One electron on the bare nuclei of C₃H₇NO (SMILES CN/C=C\O)

The 12 nuclei of C₃H₇NO are fixed by this idealized Z-matrix, in bohr and degrees:
C1
N2 C1 2.75
C3 N2 2.6 C1 123
C4 C3 2.5 N2 127 C1 170
O5 C4 2.6 C3 124 N2 5
H6 C1 2.05 N2 111 C3 55
H7 C1 2.05 N2 111 C3 −65
H8 C1 2.05 N2 110 C3 175
H9 N2 1.9 C1 113 H6 −165
H10 C3 2.05 N2 114 C1 −10
H11 C4 2.05 C3 124 N2 −175
H12 O5 1.85 C4 106 C3 15
One nonrelativistic electron in ℝ³ has H = −½Δ − Σ Zᵢ/rᵢ in atomic units. We enclose the deepest levels of this ion, C₃H₇NO³⁹⁺.

Bounds are rounded outwards (lower ones down, upper ones up). Percentages come from the printed numbers.

Near a nucleus Z, the other 11 attract by Φ + U₁ + U₂ + …, where the multipole Uₗ has the angular mean square (Mₗrˡ)²/(2l+1), so M₁ is the field. Its 1s level should be near e = −Z²/2 − Φ. Distances are shown rounded, but all sums use them unrounded.
C1: Φ = 7/2.75 + 6/4.70 + 6/7.05 + 8/8.26 + 3×1/2.05 + 1/3.91 + 1/4.96 + 1/8.71 + 1/7.36 ≈ 7.812, so e ≈ −25.812. The fields, 0.93 from N2, 0.27 from C3, 0.24 from H6, 0.24 from H7 and 7 more, combine to M₁ = 1.27; M₂ = 0.315 and M₃ = 0.231.
N2: Φ = 6/2.75 + 6/2.6 + 6/4.56 + 8/5.52 + 2×1/3.98 + 1/3.95 + 1/1.9 + 1/3.91 + 1/6.43 + 1/4.66 ≈ 9.161, so e ≈ −33.661. The fields, 0.89 from C3, 0.79 from C1, 0.29 from C4, 0.28 from H9 and 7 more, combine to M₁ = 0.836; M₂ = 0.517 and M₃ = 0.247.
C3: Φ = 6/4.70 + 7/2.6 + 6/2.5 + 8/4.50 + 1/5.26 + 1/5.38 + 1/6.37 + 1/3.76 + 1/2.05 + 1/4.02 + 1/4.55 ≈ 9.901, so e ≈ −27.901. The fields, 1.0 from N2, 0.96 from C4, 0.39 from O5, 0.27 from C1 and 7 more, combine to M₁ = 1.07; M₂ = 0.651 and M₃ = 0.292.
C4: Φ = 6/7.05 + 7/4.56 + 6/2.5 + 8/2.6 + 1/7.72 + 1/7.66 + 1/8.51 + 1/4.92 + 1/3.93 + 1/2.05 + 1/3.58 ≈ 9.463, so e ≈ −27.463. The fields, 1.2 from O5, 0.96 from C3, 0.34 from N2, 0.24 from H11 and 7 more, combine to M₁ = 1.27; M₂ = 0.620 and M₃ = 0.315.
O5: Φ = 6/8.26 + 7/5.52 + 6/4.50 + 6/2.6 + 1/9.25 + 1/9.05 + 1/9.24 + 1/5.05 + 1/6.33 + 1/3.87 + 1/1.85 ≈ 7.116, so e ≈ −39.116. The fields, 0.89 from C4, 0.30 from C3, 0.29 from H12, 0.23 from N2 and 7 more, combine to M₁ = 1.54; M₂ = 0.379 and M₃ = 0.181.

Cutting space into disjoint balls and their exterior, with Neumann conditions, lowers every level. For a nucleus alone in a ball of radius d, the slopes of hydrogen's regular s and p solutions at Zd give floors, in units of Z²: O (d = 1) has its first two levels above −0.501×64 and −0.159×64; N (d = 0.8) has its first two levels above −0.503×49 and −0.181×49; C (d = 0.9) has its first two levels above −0.504×36 and −0.183×36; H (d = 0.6) has no level under −2.557. In N2's ball the others attract by at most Σ Z/(distance − 0.8) ≈ 6/1.95 + 6/1.8 + 6/3.76 + 8/4.72 + 2×1/3.18 + 1/3.15 + 1/1.1 + 1/3.11 + 1/5.63 + 1/3.86, which rounds up to 12.4. The exterior's potential is harmonic, so it is lowest on some ball's surface. For each ball, here are that attraction, the floors under its first two levels, and the floor under the potential on its surface.
ball | others | first | second | surface
C1 | 10.9 | −29.1 | −17.5 | −17.6
N2 | 12.4 | −37.1 | −21.3 | −21.2
C3 | 14.2 | −32.4 | −20.8 | −20.9
C4 | 13.6 | −31.8 | −20.2 | −20.3
O5 | 10.2 | −42.3 | −20.4 | −18.2
H9 (the worst H) | 13.7 | −16.3 | – | −15.4
So at most 5 levels lie under ρ = −21.3, set by N2's second level, and the ground energy is at least −42.3, against −800 for the united atom.

With that count, Temple's lower bound lies about σ²/(−21.3 − e) under the energy of a trial function with variance σ². A plain 1s has σ² ≈ M₁²/Z² + 9M₂²/2Z⁴ + 45M₃²/Z⁶. The factor 1 + Σ Uₗ(1/(lZ²) + r/((l+1)Z)), over l ≤ L, cancels those multipoles and gains about 9M₁²/4Z⁴ + 15M₂²/2Z⁶ + 525M₃²/8Z⁸.
C1: σ² ≈ 1.27²/36 + 0.315²/288 + 0.231²/1037 ≈ 0.045, and with every remainder bounded it is at most 0.046, costing 0.046/4.51 = 0.010. Polarizing gains 0.0028 + 1.6×10⁻⁵ + 2.1×10⁻⁶, and leaves σ² ≤ 0.00072, 0.00017, 9.4×10⁻⁵ for L = 1, 2, 3.
N2: σ² ≈ 0.836²/49 + 0.517²/534 + 0.247²/2614 ≈ 0.015, and with every remainder bounded it is at most 0.015, costing 0.015/12.4 = 0.0012. Polarizing gains 0.00065 + 1.7×10⁻⁵ + 6.9×10⁻⁷, and leaves σ² ≤ 0.00056, 3.5×10⁻⁵, 6.3×10⁻⁶ for L = 1, 2, 3.
C3: σ² ≈ 1.07²/36 + 0.651²/288 + 0.292²/1037 ≈ 0.033, and with every remainder bounded it is at most 0.034, costing 0.034/6.60 = 0.0052. Polarizing gains 0.0020 + 6.8×10⁻⁵ + 3.3×10⁻⁶, and leaves σ² ≤ 0.0017, 0.00017, 5.2×10⁻⁵ for L = 1, 2, 3.
C4: σ² ≈ 1.27²/36 + 0.620²/288 + 0.315²/1037 ≈ 0.046, and with every remainder bounded it is at most 0.047, costing 0.047/6.16 = 0.0076. Polarizing gains 0.0028 + 6.2×10⁻⁵ + 3.9×10⁻⁶, and leaves σ² ≤ 0.0017, 0.00022, 8.7×10⁻⁵ for L = 1, 2, 3.
O5: σ² ≈ 1.54²/64 + 0.379²/910 + 0.181²/5825 ≈ 0.037, and with every remainder bounded it is at most 0.038, costing 0.038/17.8 = 0.0021. Polarizing gains 0.0013 + 4.1×10⁻⁶ + 1.3×10⁻⁷, and leaves σ² ≤ 0.00023, 2.1×10⁻⁵, 1.4×10⁻⁵ for L = 1, 2, 3.

Lehmann's method treats the 5 functions together: if (H−λ)(H−ρ) is negative on the span of m of them, m levels lie between λ and ρ. Terms between sites are bounded by Cauchy–Schwarz. This and Ritz's upper bounds take 0.8 s of interval arithmetic. The table has each level's enclosure without polarization, its widths before rounding as L grows, and the best enclosure.
level | near | L=0 | widths at L=1, 2, 3 | best | width/Φ
1 | O5 | [−39.1181, −39.1159] | 1×10⁻⁵, 1×10⁻⁶, 7×10⁻⁷ | [−39.1172741, −39.1172733] | 1×10⁻⁵%
2 | N2 | [−33.6619, −33.6606] | 5×10⁻⁵, 3×10⁻⁶, 5×10⁻⁷ | [−33.6612959, −33.6612953] | 7×10⁻⁶%
3 | C3 | [−27.9058, −27.9006] | 0.0003, 3×10⁻⁵, 1×10⁻⁵ | [−27.90272, −27.90270] | 0.0002%
4 | C4 | [−27.4709, −27.4632] | 0.0003, 4×10⁻⁵, 2×10⁻⁵ | [−27.46618, −27.46615] | 0.0003%
5 | C1 | [−25.823, −25.812] | 0.0002, 4×10⁻⁵, 2×10⁻⁵ | [−25.81514, −25.81511] | 0.0004%

The C levels spread over at least 2.08, from C3 up to C1. To more digits C4's e is in [−27.4632981, −27.4632980], so level 4 lies between 0.00285 and 0.00289 below it. The balls' −42.3 was 8.1% too low.